Bazley against Temple for masses 1/2, 1 and 5 and charges −2, −1 and 6

In the 3D continuum (ħ = 1), three particles with masses 1/2, 1 and 5 and charges −2, −1 and 6 have
H = p₁² + p₂²/2 + p₃²/10 + 2/r₁₂ − 12/r₁₃ − 6/r₂₃.
E is the bottom of the spectrum at zero total momentum.

Final and intermediate bounds are rounded outwards (lower ones down, upper ones up), with the masses around a fixed centre rounded up. Gaps come from the printed bounds.

1. Bazley's projection. Dropping p₃²/10 leaves the masses 1/2 and 1 around a fixed centre. Without 2/r₁₂ the ground state is exp(−6r₁₃ − 6r₂₃), at −36 − 18 = −54, and the next level is 27/2 higher. That alone gives E ≥ −54. The bare ground state has ⟨r₁₂⟩ = 35/(16·6) = 35/96, so by Cauchy–Schwarz 2/r₁₂ is at least 2/(35/96) times its projector. That lifts this one state and leaves the next level where it is.
E ≥ −54 + min(2/(35/96), 27/2) = −1698/35 ≥ −48.515. It also shows that H's second level is at least −40.5.

2. Unscreened exponents. For ψ = exp(−5.45r₁₃ − 5r₂₃),
Hψ/ψ = −47.67275 − 0.01/r₁₃ + 2/r₁₂ − 5.45·cos θ, with θ the angle at 3.
1/r₁₃ has mean and standard deviation 5.45, and 1/r₂₃ has 5; cos θ has mean 0 and variance 1/3. These are independent. Particle 2's cloud has the potential 1/r − (5 + 1/r)e^(−10r), and ⟨1/r₁₂²⟩ = ∫k dk/((1 + k²/118.81)(1 + k²/100))².
⟨1/r₁₂⟩ = 5.45·5·(5.45² + 3·5.45·5 + 5²)/10.45³ ≈ 3.258360
⟨1/r₁₂²⟩ = 2·27.25²·54.7025/4.7025² − 8·27.25⁴·ln(5.45/5)/4.7025³ ≈ 18.12625, so Var(1/r₁₂) ≈ 7.5093
⟨1/(r₁₂r₁₃)⟩ = 5.45²·5·15.45/10.45² ≈ 21.01159, so their covariance is about 3.2535
⟨1/(r₁₂r₂₃)⟩ = 5²·5.45·15.9/10.45² ≈ 19.83814, so their covariance is about 3.5463
⟨cos θ/r₁₂⟩ = 27.25²/10.45³ ≈ 0.65070
H's mean is −47.67275 − 0.01·5.45 + 2·3.258360, between −41.211 and −41.210, so E ≤ −41.210. Its variance, about (0.01·5.45)² + 5.45²/3 + 4·7.5093 − 0.04·3.2535 − 21.8·0.65070, is at most 25.63.
Temple's inequality, mean − variance/(second level − mean), gives E ≥ −41.211 − 25.63/(41.210 − 40.5) ≥ −77.310.

3. Screened exponents. For ψ = exp(−5.2r₁₃ − 4.4r₂₃),
Hψ/ψ = −41.36 − 0.56/r₁₃ − 0.72/r₂₃ + 2/r₁₂ − 4.576·cos θ.
1/r₁₃ has mean and standard deviation 5.2, and 1/r₂₃ has 4.4.
⟨1/r₁₂⟩ = 5.2·4.4·(5.2² + 3·5.2·4.4 + 4.4²)/9.6³ ≈ 2.975029
⟨1/r₁₂²⟩ = 2·22.88²·46.4/7.68² − 8·22.88⁴·ln(5.2/4.4)/7.68³ ≈ 15.12635, so Var(1/r₁₂) ≈ 6.2756
⟨1/(r₁₂r₁₃)⟩ = 5.2²·4.4·14/9.6² ≈ 18.07361, so their covariance is about 2.6035
⟨1/(r₁₂r₂₃)⟩ = 4.4²·5.2·14.8/9.6² ≈ 16.16694, so their covariance is about 3.0768
⟨cos θ/r₁₂⟩ = 22.88²/9.6³ ≈ 0.59170
H's mean is −41.36 − 0.56·5.2 − 0.72·4.4 + 2·2.975029, between −41.490 and −41.489, so E ≤ −41.489. Its variance, about (0.56·5.2)² + (0.72·4.4)² + 4.576²/3 + 4·6.2756 − 2.24·2.6035 − 2.88·3.0768 − 18.304·0.59170, is at most 25.08.
Temple's inequality gives E ≥ −41.490 − 25.08/(41.489 − 40.5) ≥ −66.849.

4. Retuned exponents, aimed at Temple's bound. For ψ = exp(−5.33r₁₃ − 4.56r₂₃),
Hψ/ψ = −43.72595 − 0.274/r₁₃ − 0.528/r₂₃ + 2/r₁₂ − 4.86096·cos θ.
1/r₁₃ has mean and standard deviation 5.33, and 1/r₂₃ has 4.56.
⟨1/r₁₂⟩ = 5.33·4.56·(5.33² + 3·5.33·4.56 + 4.56²)/9.89³ ≈ 3.068167
⟨1/r₁₂²⟩ = 2·24.3048²·49.2025/7.6153² − 8·24.3048⁴·ln(5.33/4.56)/7.6153³ ≈ 16.08544, so Var(1/r₁₂) ≈ 6.6718
⟨1/(r₁₂r₁₃)⟩ = 5.33²·4.56·14.45/9.89² ≈ 19.13791, so their covariance is about 2.7846
⟨1/(r₁₂r₂₃)⟩ = 4.56²·5.33·15.22/9.89² ≈ 17.24563, so their covariance is about 3.2548
⟨cos θ/r₁₂⟩ = 24.3048²/9.89³ ≈ 0.61065
H's mean is −43.72595 − 0.274·5.33 − 0.528·4.56 + 2·3.068167, between −41.458 and −41.457, so E ≤ −41.457. Its variance, about (0.274·5.33)² + (0.528·4.56)² + 4.86096²/3 + 4·6.6718 − 1.096·2.7846 − 2.112·3.2548 − 19.44384·0.61065, is at most 20.70.
Temple's inequality gives E ≥ −41.458 − 20.70/(41.457 − 40.5) ≥ −63.089.

Result: −48.515 ≤ E ≤ −41.489. Relative to the trial state's total binding, 41.489, the gaps are 30.2% (no repulsion), 16.9% (Bazley), 86.3% (Temple, unscreened exponents), 61.1% (Temple, screened exponents) and 52.1% (Temple, retuned exponents). A large basis gives −41.600 (uncertified), 6.915 above the lower bound and 0.111 below the upper. By Eckart's inequality, the ground state's weight in exp(−5.2r₁₃ − 4.4r₂₃) is at least (41.489 − 40.5)/(48.515 − 40.5) ≥ 0.12.

Second case. Three particles with masses 1/2, 1 and 5 and charges −3/2, −1 and 6 have
H = p₁² + p₂²/2 + p₃²/10 + 3/(2r₁₂) − 9/r₁₃ − 6/r₂₃.

1. Bazley's projection. Since p₃² = (p₁ + p₂)² = −p₁²/3 + p₂²/4 + (3/4)((4/3)p₁ + p₂)², the kinetic energy is at least that of masses 0.518 and 0.953 around a fixed centre. Without 3/(2r₁₂) the ground state is exp(−4.662r₁₃ − 5.718r₂₃), at −20.979 − 17.154 = −38.133, and the next level is 12.8655 higher. That alone gives E ≥ −38.133. The bare ground state has ⟨r₁₂⟩ = 3/9.324 + 3/11.436 − (3·4.662² + 7·4.662·5.718 + 3·5.718²)/(2·10.38³) ≤ 0.4277, so by Cauchy–Schwarz 3/(2r₁₂) is at least (3/2)/0.4277 times its projector.
E ≥ −38.133 + min((3/2)/0.4277, 12.8655) ≥ −34.626. It also shows that H's second level is at least −25.268.

2. Unscreened exponents. For ψ = exp(−4.09r₁₃ − 5r₂₃),
Hψ/ψ = −33.40091 − 0.002/r₁₃ + 3/(2r₁₂) − 4.09·cos θ, with θ the angle at 3.
1/r₁₃ has mean and standard deviation 4.09, and 1/r₂₃ has 5; cos θ has mean 0 and variance 1/3. These are independent. Particle 2's cloud has the potential 1/r − (5 + 1/r)e^(−10r), and ⟨1/r₁₂²⟩ = ∫k dk/((1 + k²/66.9124)(1 + k²/100))².
⟨1/r₁₂⟩ = 4.09·5·(4.09² + 3·4.09·5 + 5²)/9.09³ ≈ 2.806520
⟨1/r₁₂²⟩ = 2·20.45²·41.7281/8.2719² − 8·20.45⁴·ln(5/4.09)/8.2719³ ≈ 13.46961, so Var(1/r₁₂) ≈ 5.5931
⟨1/(r₁₂r₁₃)⟩ = 4.09²·5·14.09/9.09² ≈ 14.26264, so their covariance is about 2.7840
⟨1/(r₁₂r₂₃)⟩ = 5²·4.09·13.18/9.09² ≈ 16.30989, so their covariance is about 2.2773
⟨cos θ/r₁₂⟩ = 20.45²/9.09³ ≈ 0.55679
H's mean is −33.40091 − 0.002·4.09 + (3/2)·2.806520, between −29.200 and −29.199, so E ≤ −29.199. Its variance, about (0.002·4.09)² + 4.09²/3 + (9/4)·5.5931 − 0.006·2.7840 − 12.27·0.55679, is at most 11.32.
Temple's inequality, mean − variance/(second level − mean), gives E ≥ −29.200 − 11.32/(29.199 − 25.268) ≥ −32.080.

3. Screened exponents. For ψ = exp(−3.8r₁₃ − 4.7r₂₃),
Hψ/ψ = −29.138 − 0.64/r₁₃ − 0.36/r₂₃ + 3/(2r₁₂) − 3.572·cos θ.
1/r₁₃ has mean and standard deviation 3.8, and 1/r₂₃ has 4.7.
⟨1/r₁₂⟩ = 3.8·4.7·(3.8² + 3·3.8·4.7 + 4.7²)/8.5³ ≈ 2.620581
⟨1/r₁₂²⟩ = 2·17.86²·36.53/7.65² − 8·17.86⁴·ln(4.7/3.8)/7.65³ ≈ 11.74674, so Var(1/r₁₂) ≈ 4.8793
⟨1/(r₁₂r₁₃)⟩ = 3.8²·4.7·13.2/8.5² ≈ 12.39941, so their covariance is about 2.4412
⟨1/(r₁₂r₂₃)⟩ = 4.7²·3.8·12.3/8.5² ≈ 14.29047, so their covariance is about 1.9737
⟨cos θ/r₁₂⟩ = 17.86²/8.5³ ≈ 0.51941
H's mean is −29.138 − 0.64·3.8 − 0.36·4.7 + (3/2)·2.620581, between −29.332 and −29.331, so E ≤ −29.331. Its variance, about (0.64·3.8)² + (0.36·4.7)² + 3.572²/3 + (9/4)·4.8793 − 1.92·2.4412 − 1.08·1.9737 − 10.716·0.51941, is at most 11.63.
Temple's inequality gives E ≥ −29.332 − 11.63/(29.331 − 25.268) ≥ −32.195.

4. Retuned exponents, aimed at Temple's bound. For ψ = exp(−3.96r₁₃ − 4.86r₂₃),
Hψ/ψ = −31.42152 − 0.288/r₁₃ − 0.168/r₂₃ + 3/(2r₁₂) − 3.84912·cos θ.
1/r₁₃ has mean and standard deviation 3.96, and 1/r₂₃ has 4.86.
⟨1/r₁₂⟩ = 3.96·4.86·(3.96² + 3·3.96·4.86 + 4.86²)/8.82³ ≈ 2.7218710
⟨1/r₁₂²⟩ = 2·19.2456²·39.3012/7.938² − 8·19.2456⁴·ln(4.86/3.96)/7.938³ ≈ 12.670326, so Var(1/r₁₂) ≈ 5.26174
⟨1/(r₁₂r₁₃)⟩ = 3.96²·4.86·13.68/8.82² ≈ 13.402184, so their covariance is about 2.62357
⟨1/(r₁₂r₂₃)⟩ = 4.86²·3.96·12.78/8.82² ≈ 15.366020, so their covariance is about 2.13773
⟨cos θ/r₁₂⟩ = 19.2456²/8.82³ ≈ 0.539830
H's mean is −31.42152 − 0.288·3.96 − 0.168·4.86 + (3/2)·2.7218710, between −29.296 and −29.295, so E ≤ −29.295. Its variance, about (0.288·3.96)² + (0.168·4.86)² + 3.84912²/3 + (9/4)·5.26174 − 0.864·2.62357 − 0.504·2.13773 − 11.54736·0.539830, is at most 9.168.
Temple's inequality gives E ≥ −29.296 − 9.168/(29.295 − 25.268) ≥ −31.573.

Result: −31.573 ≤ E ≤ −29.331. Relative to the trial state's total binding, 29.331, the gaps are 30.0% (no repulsion), 18.1% (Bazley), 9.4% (Temple, unscreened exponents), 9.8% (Temple, screened exponents) and 7.6% (Temple, retuned exponents). A large basis gives −29.401 (uncertified). By Eckart's inequality, the ground state's weight in exp(−3.8r₁₃ − 4.7r₂₃) is at least (29.331 − 25.268)/(31.573 − 25.268) ≥ 0.64.